Ising model on the Shastry–Sutherland lattice, with J₁, J₂ and J₅

The infinite Shastry–Sutherland lattice has sites (1,−2), (−2,−1), (2,1), (−1,2), repeated with periods (6,0) and (0,6), with metric R² = x² + y². Each site has a spin σ = ±1, and H = Σ J σᵢσⱼ, counting each pair once, with couplings labelled by symmetry class.

class | R² | example | pairs per site
1 | 8 | (4,−1) to (2,1) | 1/2
2 | 10 | (2,1) to (−1,2) | 2
5 | 34 | (1,−2) to (−4,1) | 2

Bound the ground-state energy per site, E₀, for (J₁, J₂, J₅) = (1, −1, 1), (3, 2, −1), (3, −1, −1) and (5, −1, −1).

With spatial averages C = ⟨σᵢσⱼ⟩, the energy per site is E = (1/2)J₁C₁ + 2J₂C₂ + 2J₅C₅. An inequality that holds in every state of a small cluster can be averaged over all the cluster's symmetry images. That makes it a linear constraint on these moments in any configuration, periodic or not. Below, a, b, c, … are the values on a cluster's sites, in order, and brackets give the classes of their pairs. Each step adds a constraint that the last optimum violates, and minimizes E again. The steps were picked from a wider search, with the final certificate known.

For (1, −1, 1), E = (1/2)C₁ − 2C₂ + 2C₅. Term by term, E ≥ −9/2 at the moments (C₁, C₂, C₅) = (−1, 1, −1).
On the triangle a (2,1), b (−1,2), c (1,4) [bc in class 1; ab, ac in 2], ⟨(b+c−a)²⟩ = 3 + 2C₁ − 4C₂ ≥ 1, as the sum is odd, so L₁ = 1 + C₁ − 2C₂ ≥ 0. It was −2 at the last optimum; now linear programming gives E ≥ −7/2 at (1, 1, −1).
On the triangle a (4,−1), b (2,1), c (−1,2) [ab in 1; bc in 2; ac in 5], (a−b+c)² ≥ 1 gives L₂ = 1 − C₁ − C₂ + C₅ ≥ 0. It was −2; now E ≥ −17/6 at (−1/3, 1/3, −1).
On (4,−1), (−1,2), (1,4) [bc in 1; ab, ac in 5], (a+b+c)² ≥ 1 gives L₃ = 1 + C₁ + 2C₅ ≥ 0. It was −4/3; now E ≥ −2 at (0, 1/2, −1/2).
The certificate is E + 2 = (5/8)L₁ + (3/4)L₂ + (5/8)L₃, in which no term is negative. From above, a search of periodic cells suggests σ = −1 only where y ≡ 1, 2, 10, 11 mod 12 (8-site cell). Per cell 2 of 4, 4 of 16 and 12 of 16 pairs are antiparallel, which matches the optimum, so E₀ = −2.
Relative to the ordering energy (a uniformly random configuration’s energy minus this one’s), 2, the gap went 125%, 75%, 42%, 0, and dropping one constraint reopens it to 42% (L₁), 75% (L₂) or 42% (L₃). For general couplings the multipliers are (J₁ − 6J₂ − 2J₅)/8 on L₁, (2J₅ − J₁ − 2J₂)/4 on L₂ and (J₁ + 2J₂ + 6J₅)/8 on L₃. Varying J₂ alone, the proof holds for −7/2 ≤ J₂ ≤ −1/6. Below −7/2 the structure is beaten by σ = +1 everywhere, with moments (1, 1, 1). Above −1/6 it is beaten by σ = −1 only where x ≡ 0 mod 2 (4-site cell), with moments (1, −1, −1).

For (3, 2, −1), E = (3/2)C₁ + 4C₂ − 2C₅. With L₁ to L₃, E ≥ −15/2 at (−1, −1, 1).
On the sites of L₁, (a+b+c)² ≥ 1 gives L₄ = 1 + C₁ + 2C₂ ≥ 0. It was −2; now E ≥ −9/2 at (1, −1, 1).
On the sites of L₂, (b+c−a)² ≥ 1 gives L₅ = 1 − C₁ + C₂ − C₅ ≥ 0. It was −2; now E ≥ −23/6 at (−1/3, −1/3, 1).
On the sites of L₃, (b+c−a)² ≥ 1 gives L₆ = 1 + C₁ − 2C₅ ≥ 0. It was −4/3; now E ≥ −3 at (0, −1/2, 1/2).
The certificate is E + 3 = (13/8)L₄ + (3/4)L₅ + (5/8)L₆. Take σ = −1 only where y ≡ 1, 5, 8, 10 mod 12 (8-site cell). Per cell 2 of 4, 12 of 16 and 4 of 16 pairs are antiparallel, which matches the optimum, so E₀ = −3.
Relative to the ordering energy, 3, the gap went 150%, 50%, 28%, 0, and dropping one constraint reopens it to 83% (L₄), 50% (L₅) or 28% (L₆). As C₅ = 1/2 + (1/8)L₄ − (1/4)L₅ − (3/8)L₆, any configuration within ε of E₀ has 1/2 − (3/5)ε ≤ C₅ ≤ 1/2 + (1/13)ε.

For (3, −1, −1), E = (3/2)C₁ − 2C₂ − 2C₅. With L₁ to L₆, E ≥ −5/2 at (1, 1, 1).
The certificate is E + 5/2 = L₁ + (1/2)L₆ + (1 − C₅). Take σ = +1 everywhere. Per cell 0 of 2, 0 of 8 and 0 of 8 pairs are antiparallel, which matches the optimum, so E₀ = −5/2.
Relative to the ordering energy, 5/2, dropping one constraint reopens the gap to 40% (L₁) or 40% (L₆). For general couplings the multipliers are −J₂ on L₁, (J₁ + 2J₂)/2 on L₆ and −J₁ − 2J₂ − 2J₅ on (1 − C₅). Varying J₂ alone, the proof holds for −3/2 ≤ J₂ ≤ −1/2. Above −1/2 the structure is beaten by σ = −1 only where y ≡ 2 mod 3 (4-site cell), with moments (−1, 0, 0).

For (5, −1, −1), E = (5/2)C₁ − 2C₂ − 2C₅. With L₁ to L₆, E ≥ −5/2 at (−1, 0, 0).
The certificate is E + 5/2 = L₁ + L₆ + (1/2)(1 + C₁). Take σ = −1 only where y ≡ 2 mod 3 (4-site cell). Per cell 2 of 2, 4 of 8 and 4 of 8 pairs are antiparallel, which matches the optimum, so E₀ = −5/2.
Relative to the ordering energy, 5/2, dropping one constraint reopens the gap to 80% (L₁) or 80% (L₆). As C₅ = −(1/2)L₆ + (1/2)(1 + C₁), any configuration within ε of E₀ has −(1/2)ε ≤ C₅ ≤ ε.

The searches whose results were kept took 0.3 s.